Second-order bounds on the dipole moment μ_z of HBPH

HBPH is linear, in the order H–B–P–H′ along z. It has B–H = 1.18 Å, B–P = 1.64 Å and P–H′ = 1.39 Å. Ĥ is the Coulomb Hamiltonian of 10 electrons (12 more are frozen) in 9 orbitals: 5σ² 6σ² 7σ² 2π⁴ of Hartree–Fock (RHF) in cc-pVDZ, and the span of their 4 most occupied MP2 natural virtuals. Its rounded integrals define a finite-basis problem, not the continuum one. Energies are in Eh, with totals counted from E(RHF) = −366.473 Eh. The Fock levels are 5σ −0.856 (60% on P), 6σ −0.660 (31% on B), 7σ −0.572 (38% on B), 2π −0.337 (70% on P), 3π 0.186 (69% on B), 8σ 0.217 (40% on P) and 9σ 0.493 (46% on B). Percentages are uncertified weights of orbitals on atoms and, below, of vectors in excitations i → a of the RHF determinant (only the largest are listed).

ψ is the lowest of 1436 ¹A₁ states (in C₂v), and A is the dipole moment μ_z, Σqz over all charges q, about the centre of nuclear charge (in D). Operators are projected on these states. Enclose ⟨A⟩ in ψ with a width quadratic in the error of the trial states φ: configuration interaction truncated by excitation rank. A sharp floor under the second level may be used. Bounds are rounded outwards. Widths are taken from the printed bounds; other table entries, intermediate steps and diagnostics use unrounded values.

As exceptions, shares of the width and ratios quoted in the text come from the printed numbers. The bound s on the sine of φ's angle to ψ is rounded up.

The one-electron matrix of A has the rounded eigenvalues −7.61, −2.86 (×2), −2.17, 2.19, 4.76 (×2), 5.94, 10.93, and the frozen electrons add −9.48. Filling the unrounded ones from either end with 5 pairs gives A₋ = −36.1 ≤ A ≤ A₊ = 47.7. The second ¹A₁ level (93% 2π → 3π), rounded down, is β = 0.158. A verified Cholesky factorization of Ĥ − β plus a rank-one term proves that only ψ lies below it (this step needs the whole matrix, and is not timed below). Let E and a be the means in φ, r = (Ĥ − E)φ, σ = ‖r‖ and f = (A − a)φ. By Temple and Eckart, the sine of φ's angle to ψ is at most s = σ/√(σ² + (β − E)²).

For x ⊥ φ, subtracting [Ĥ, |x⟩⟨φ| − |φ⟩⟨x|] from A leaves ⟨A⟩ unchanged since ψ is an eigenstate (the hypervirial theorem). In φ, the mean becomes a′ = a − 2⟨r, x⟩ and the spread ρ = ‖f − Kx‖, where K is Ĥ − E projected off φ. Splitting ψ along and across φ then puts ⟨A⟩ between a′ ∓ 2sρ + s²(A∓ − a′ ∓ 2σ‖x‖), and solving Kx ≈ f removes the term linear in s.

CISDTQ5 has E = −0.0915 and σ = 0.01820, so s = 0.01820/√(0.01820² + 0.2495²) ≈ 0.0728. It has a = 1.247, ‖f‖ = 7.316 and ⟨r, f⟩ = −0.000256. On f, K has mean 0.57481 and root mean square 0.59198, so the best multiple is x = (0.57481/0.59198²) f = 1.64 f, with ρ = 7.316×√(1 − (0.57481/0.59198)²) ≈ 1.75. With x minimizing ρ among m vectors f, Kf, …:
m | ms | ρ | ‖x‖ | a′ | 2sρ | lower | upper
0 | – | 7.32 | 0 | 1.247 | 1.06 | −0.1 | 2.6
1 | 9 | 1.75 | 12.0 | 1.248 | 0.255 | 0.79 | 1.76
2 | 21 | 1.12 | 12.8 | 1.248 | 0.163 | 0.88 | 1.66
4 | 36 | 0.546 | 13.4 | 1.250 | 0.0795 | 0.96 | 1.58
8 | 56 | 0.0656 | 13.8 | 1.249 | 0.00955 | 1.03 | 1.51
16 | 86 | 0.000587 | 13.8 | 1.249 | 8.54×10⁻⁵ | 1.04 | 1.50

At m = 8 the bounds are 1.249 − 0.00955 − 0.00529×(37.35 + 0.50) and 1.249 + 0.00955 + 0.00529×(46.45 + 0.50). The two terms in ρ are then 4.0% of the width, against 79% at m = 0. The last x is 63% 2π → 3π, 10% 7σ → 8σ and 5.7% 7σ → 9σ, and its largest contributions to a′ − a are 0.0010 (6σ 7σ 2π⁴ → 3π⁴ 8σ²), 0.00077 (7σ² 2π⁴ → 3π⁴ 8σ²) and 0.00041 (6σ² 2π⁴ → 3π⁴ 8σ²).

Diagonalization gives 1.2495, from which these errors are counted. Each row uses the first m within 15% of its best width, and the last column divides its width by 0.371, the distance from RHF's 0.878 to the uncertified true 1.249 (A₋ or A₊ marks a bound no better than that):
φ | dimension | σ | s | error of a | of the last a′ | width at m = 0 | m used | lower | upper | relative width
RHF | 1 | 0.324 | 0.899 | −0.37 | 0.29 | 84 | 0 | A₋ | A₊ | 230
CISD | 78 | 0.118 | 0.437 | 0.062 | −0.0086 | 30 | 2 | −8 | 12 | 54
CISDT | 298 | 0.106 | 0.398 | −0.084 | 0.0038 | 26 | 4 | −6 | 10 | 43
CISDTQ | 751 | 0.0269 | 0.108 | 0.013 | −0.00047 | 4.2 | 8 | 0.7 | 1.9 | 3.2
CISDTQ5 | 1163 | 0.0182 | 0.0728 | −0.0026 | 3.2×10⁻⁵ | 2.7 | 8 | 1.03 | 1.51 | 1.3
CISDTQ56 | 1380 | 0.00241 | 0.00965 | 4.5×10⁻⁵ | −7.9×10⁻⁷ | 0.30 | 16 | 1.2459 | 1.2538 | 0.021

For RHF the commutator gains less than 15%. From CISD to CISDTQ56, s falls 45-fold, the plain width 100-fold and the corrected one 2500-fold. The RHF value, 0.87789, is first excluded by CISDTQ5, and CISDTQ56 proves that correlation in this space raises ⟨A⟩ by 0.3680 to 0.3760 D. ⟨A⟩ is positive, as CISDTQ is the first to prove, so that the H end is the negative one. Of the uncertified shift, 0.371, changes of occupation (chiefly 6σ −0.017, 7σ −0.021, 2π −0.129, 3π +0.124 and 8σ +0.045) supply 0.092. The other 0.279 is off-diagonal, A_pq times the density matrix, with its largest terms from 2π–3π (4×3.74×0.0247 ≈ 0.37), 7σ–8σ (2×2.78×(−0.0241) ≈ −0.13) and 6σ–7σ (2×6.47×0.00656 ≈ 0.085).

Changing B–P from 1.64 Å, with new orbitals, CISDTQ56 gives:
B–P | RHF | range | s | m | ρ | a′ | lower | upper
1.40 Å | 1.92 | [−33.9, 45.7] | 0.0073 | 16 | 0.00019 | 1.9925 | 1.9906 | 1.9948
1.90 Å | −0.31 | [−40.5, 49] | 0.019 | 16 | 0.0018 | 0.517 | 0.501 | 0.535
2.20 Å | −1.62 | [−47.1, 52.4] | 0.049 | 16 | 0.0063 | −0.10 | −0.22 | 0.03
2.60 Å | −3.21 | [−56, 60] | 0.21 | 8 | 0.57 | −0.5 | −3.3 | 2.5

So ⟨A⟩ falls at each step up to 2.20 Å.